Handy–Bessis bounds for the well x¹² − 0.25x⁶ + 8x²

A particle on the whole line has H = p² + V, with V = x¹² − 0.25x⁶ + 8x² and ħ = 2m = 1. Bound the lowest level, E₀.

Bounds, including derived ones, are rounded outwards (lower ones down, upper ones up). Widths come from the printed numbers.

The lowest state has no node, so μₜ = ∫xᵗψ dx are the moments of a positive measure. For a test function h, (H − E)h = R with
  R = −h″ + (x¹² − 0.25x⁶ + 8x² − E)h.
At E = E₀, ∫Rψ dx = 0. Taking h = xᵗ for even t gives
  μₜ₊₁₂ − 0.25μₜ₊₆ + 8μₜ₊₂ − Eμₜ − t(t − 1)μₜ₋₂ = 0
With μ₀ = 1, in terms of E, μ₂, μ₄, μ₆, μ₈ and μ₁₀,
  μ₁₂ = E − 8μ₂ + 0.25μ₆
  μ₁₄ = 2 + Eμ₂ − 8μ₄ + 0.25μ₈
  μ₁₆ = 12μ₂ + Eμ₄ − 8μ₆ + 0.25μ₁₀
  μ₁₈ = (4E − 32μ₂ + 480μ₄ + μ₆ + 16Eμ₆ − 128μ₈)/16
  μ₂₀ = (8 + 4Eμ₂ − 32μ₄ + 896μ₆ + μ₈ + 16Eμ₈ − 128μ₁₀)/16

Their Hankel matrix must be positive. For instance,
  μ₈μ₁₂ − μ₁₀² = Eμ₈ − μ₁₀² − 8μ₂μ₈ + 0.25μ₆μ₈ ≥ 0
  μ₁₀μ₁₄ − μ₁₂² = (−16E² + 32μ₁₀ + 256Eμ₂ − 8Eμ₆ + 16Eμ₁₀μ₂ − 128μ₁₀μ₄ + 4μ₁₀μ₈ − 1024μ₂² + 64μ₂μ₆ − μ₆²)/16 ≥ 0
Where that fails, some h has R > 0, which the integral above forbids at E₀. At E = 1.6,
  h = x⁴ − 3x² + 3.4
  h″ = 12x² − 6
  R = x¹⁶ − 3x¹⁴ + 3.4x¹² − 0.25x¹⁰ + 0.75x⁸ + 7.15x⁶ − 25.6x⁴ + 20x² + 0.56
R is positive, with minimum 0.56 at x = 0. As h > 0 too, the local energy E + R/h exceeds E, and E₀ > 1.6 (Barta).
At E = 3.5,
  h = x⁶ − 5x⁴ + 10x² − 7
  h″ = 30x⁴ − 60x² + 20
  R = x¹⁸ − 5x¹⁶ + 10x¹⁴ − 7.25x¹² + 1.25x¹⁰ + 5.5x⁸ − 41.75x⁶ + 67.5x⁴ − 31x² + 4.5
R is positive, with minimum 0.18 at x ≈ ±0.565. Here h changes sign at x ≈ ±1.20. Kept only where h < 0, so that hR < 0, the test function is a trial state of energy below E, so E₀ < 3.5.
The table has the best bounds found as more moments are used, each with an exactly checked h. Diagonalization guides the search for E. The interval's width is relative to the first excitation energy, E₁ − E₀ ≈ 6.22.

moments up to | largest parity block | E₀ | width | seconds
x¹² | 4 | ≥ −0.1 | — | 0.03
x¹⁴ | 4 | ≥ −0.1 | — | 0.05
x¹⁶ | 5 | ≥ 2.0 | — | 0.03
x²⁰ | 6 | [2.82, 3.32] | 0.080 | 0.04
x²⁴ | 7 | [2.900, 2.9102] | 0.0016 | 0.05
x²⁸ | 8 | [2.9057, 2.9095] | 6.1×10⁻⁴ | 0.06
x³² | 9 | [2.90592, 2.90653] | 9.8×10⁻⁵ | 0.07
x⁴⁰ | 11 | [2.906404, 2.9064298] | 4.1×10⁻⁶ | 0.1

Any positive factor may multiply both the measure and the test function, which changes the recursion. With moments up to x²⁰, and factors scaled to the diagonalized state's size:

factor | E₀ | width
exp(−0.6x²) | [2.890, 2.99] | 0.016
exp(−1.6x²) | [2.84, 2.927] | 0.014
exp(−4x²) | [2.85, 3.21] | 0.058
exp(−0.7x⁴) | [2.78, 3.29] | 0.082
exp(−2x⁴) | [−226.1, 3.6] | 37
exp(−4x⁴) | ≤ 4.1 | —

With the factor exp(−1.6x²),
  R = −h″ + 6.4xh′ + (x¹² − 0.25x⁶ − 2.24x² + 3.2 − E)h
  μₜ₊₁₂ − 0.25μₜ₊₆ − 2.24μₜ₊₂ + [3.2(2t + 1) − E]μₜ − t(t − 1)μₜ₋₂ = 0
At E = 2.8,
  h = x² + 5.2
  h′ = 2x
  h″ = 2
  R = x¹⁴ + 5.2x¹² − 0.25x⁸ − 1.3x⁶ − 2.24x⁴ + 1.552x² + 0.08
R is positive, with minimum 0.080 at x = 0. Also h > 0, so E₀ > 2.8.
At E = 2.98,
  h = x⁶ − 0.8x² − 7
  h′ = 6x⁵ − 1.6x
  h″ = 30x⁴ − 1.6
  R = x¹⁸ − 0.8x¹⁴ − 7.25x¹² − 2.04x⁸ + 40.37x⁶ − 28.208x⁴ + 5.264x² + 0.06
R is positive, with minimum 0.060 at x = 0. Here h changes sign at x ≈ ±1.43, so E₀ < 2.98.

moments up to | E₀ with this factor | width | seconds
x¹² | ≥ 1.5 | — | 0.02
x¹⁴ | [2.81, 4.1] | 0.21 | 0.03
x¹⁶ | [2.82, 3.14] | 0.051 | 0.03
x²⁰ | [2.84, 2.927] | 0.014 | 0.04
x²⁴ | [2.9029, 2.924] | 0.0034 | 0.05
x²⁸ | [2.9029, 2.9072] | 6.9×10⁻⁴ | 0.06
x³² | [2.90622, 2.9071] | 1.4×10⁻⁴ | 0.08
x⁴⁰ | [2.906411, 2.906440] | 4.7×10⁻⁶ | 0.1

Together, these bounds put E₀ in [2.906411, 2.9064298]. E₀ is concave in the coefficient of x¹² in V, with slope ⟨x¹²⟩. The same method gives E₀ ≥ 2.894528 at 0.8 and E₀ ≥ 2.917054 at 1.2. The chords to E₀ ≤ 2.9064298 at 1 put ⟨x¹²⟩ in [0.0531, 0.0596], and diagonalization gives 0.0560.

Perturbation theory about the oscillator 10.24x², whose lowest state is exp(−1.6x²), multiplies that state by 1 + h₁ + h₂ + …, with
  h₁ = (3431216451x² − 2352990000x⁴ − 2007884800x⁶ − 1520640000x⁸ − 865075200x¹⁰ − 419430400x¹²)/32212254720
Its partial sums, of the terms as rounded, compare with the best bounds on E₀ as follows.

order | energy term | sum | (sum − nearer bound)/(E₁ − E₀)
0 and 1 | ≈ 2.9870 | 2.9870 | 0.013
2 | ≈ −1.7345 | 1.2525 | −0.27
3 | ≈ 280.5082 | 281.7607 | 45

Let E* be the lowest level for odd states. With test functions x exp(−1.6x²) h,
  R = −h″ + (6.4x − 2x⁻¹)h′ + (x¹² − 0.25x⁶ − 2.24x² + 9.6 − E)h
  μₜ₊₁₂ − 0.25μₜ₊₆ − 2.24μₜ₊₂ + [3.2(2t + 3) − E]μₜ − t(t + 1)μₜ₋₂ = 0
  μ₁₂ = −9.6 + E + 2.24μ₂ + 0.25μ₆
  μ₁₄ = 6 − 22.4μ₂ + Eμ₂ + 2.24μ₄ + 0.25μ₈
  μ₁₆ = 20μ₂ − 35.2μ₄ + Eμ₄ + 2.24μ₆ + 0.25μ₁₀
At E = 8.8,
  h = x⁸ − 5x⁶ + 2x⁴ + 3x² + 34
  h′ = 8x⁷ − 30x⁵ + 8x³ + 6x
  h″ = 56x⁶ − 150x⁴ + 24x² + 6
  R = x²⁰ − 5x¹⁸ + 2x¹⁶ + 2.75x¹⁴ + 35.25x¹² − 2.74x¹⁰ + 62.45x⁸ − 280.98x⁶ + 256.08x⁴ − 75.36x² + 9.2
R is positive, with minimum 2.2 at x ≈ ±0.474. Also h > 0, so E* > 8.8.
At E = 9.4,
  h = x⁶ + x⁴ − x² − 10.5
  h′ = 6x⁵ + 4x³ − 2x
  h″ = 30x⁴ + 12x² − 2
  R = x¹⁸ + x¹⁶ − x¹⁴ − 10.75x¹² − 0.25x¹⁰ − 1.99x⁸ + 38.985x⁶ − 13.96x⁴ − 9.48x² + 3.9
R is positive, with minimum 0.18 at x ≈ ±0.675. Here h changes sign at x ≈ ±1.43, so E* < 9.4.
Moments up to x⁴⁰ put E* in [9.124833, 9.12499], and E* − E₀ in [6.218403, 6.218579].